Sums of squares for a spin-½ chain with XZ, ZX and X terms

Each site n ∈ ℤ has a spin ½, with Pauli matrices Xₙ, Yₙ, Zₙ, and

H = Σₙ [−XₙZₙ₊₁ − ZₙXₙ₊₁ − 0.5 Xₙ].

Bound the ground-state energy per site, e, by writing H as a constant plus squares.

Bounds are rounded outwards (lower ones down, upper ones up), but values after ≈ are rounded to the nearest. Gaps come from the printed numbers.

Term by term, e ≥ −2.5. Anticommuting terms do better, with a term shared among its translates where that helps: (−X₁Z₂ − 0.5X₂)² = 1.25 and (−0.5Z₁X₂ − 0.5Z₂X₃)² = 0.5, so e ≥ −√1.25 − √0.5 ≥ −1.826.

A square A†A has a nonnegative mean, and a Pauli string's lies in [−1, 1]. Write ≃ for equality once summed over translates.
A = 12 − 4X₂ − 6X₁Z₂ − 6Z₂X₃ − 3X₂X₄ has A†A = 241 − 96X₂ + 24X₄ − 144X₁Z₂ − 144Z₂X₃ + 72X₁X₃ − 72X₂X₄ ≃ 241 − 72X₁ − 144X₁Z₂ − 144Z₁X₂.
The summand of H is then ≃ (1/144) A†A − 241/144, so e ≥ −241/144 ≈ −1.6736.

A better choice:
B = 6 − 2X₂ − Z₂ − 3Z₁X₂ − 3Z₂X₃ has B†B = 59 + 12Z₁ − 24X₂ − 12Z₂ + 6X₃ − 36Z₁X₂ − 36Z₂X₃ ≃ 59 − 18X₁ − 72Z₁X₂.
C = 6 − 2X₂ − Z₂ − 3X₁Z₂ − 3X₂Z₃ has C†C = 59 + 6X₁ − 24X₂ − 12Z₂ + 12Z₃ − 36X₁Z₂ − 36X₂Z₃ ≃ 59 − 18X₁ − 72X₁Z₂.
The summand of H is then ≃ (1/72) B†B + (1/72) C†C − 59/36, so e ≥ −59/36 ≈ −1.6389.

Matrix-product states of bond dimension χ give e ≤ −1.5483 (χ = 2), −1.55111 (χ = 4) and −1.55112 (χ = 8 to 32). From its unrounded means, the best has ⟨B†B⟩ = 3.16 and ⟨C†C⟩ = 3.16. With their weights these contribute 0.0439 + 0.0439 = 0.0878, which up to rounding is its excess over −59/36. The best product state found has −1.36791, which puts the correlation energy at about 0.18321. Gaps to −1.55112 below are fractions of that.

A semidefinite program finds the best squares built from all strings, of limited length, in a window of sites, with leftover terms of H bounded by their size:

most factors | most sites spanned | window | strings | e ≥ | gap | time
1 | 1 | 4 | 13 | −2.048 | 271% | 0.01 s
1 | 1 | 12 | 37 | −2.047 | 271% | 0.02 s
2 | 2 | 4 | 40 | −1.585 | 18% | 0.02 s
2 | 2 | 10 | 112 | −1.5531 | 1.1% | 0.3 s
2 | 3 | 6 | 100 | −1.5562 | 2.8% | 0.2 s
3 | 3 | 4 | 112 | −1.585 | 18% | 0.1 s
3 | 3 | 6 | 208 | −1.5558 | 2.6% | 2 s
2 | 3 | 10 | 184 | −1.55182 | 0.38% | 2 s

So −1.55182 ≤ e ≤ −1.55112. The lower bound comes from the row (2, 3, 10), by a separate certificate that is not printed. The row (2, 2, 10) falls from −1.5531 to −1.564 when the squares may not use Yₙ anywhere, −1.5583 without ZₙZₙ₊₁, −1.5571 without Zₙ, −1.5568 without XₙXₙ₊₁, −1.5550 without Xₙ, −1.5535 without the identity, −1.5534 without ZₙXₙ₊₁ and −1.5534 without XₙZₙ₊₁. Other strings, which it uses no more than these, were not tested.

uncertified mean | best row's optimum | trial state
XₙZₙ₊₁ | 0.616 | 0.615
ZₙXₙ₊₁ | 0.616 | 0.615
Xₙ | 0.639 | 0.643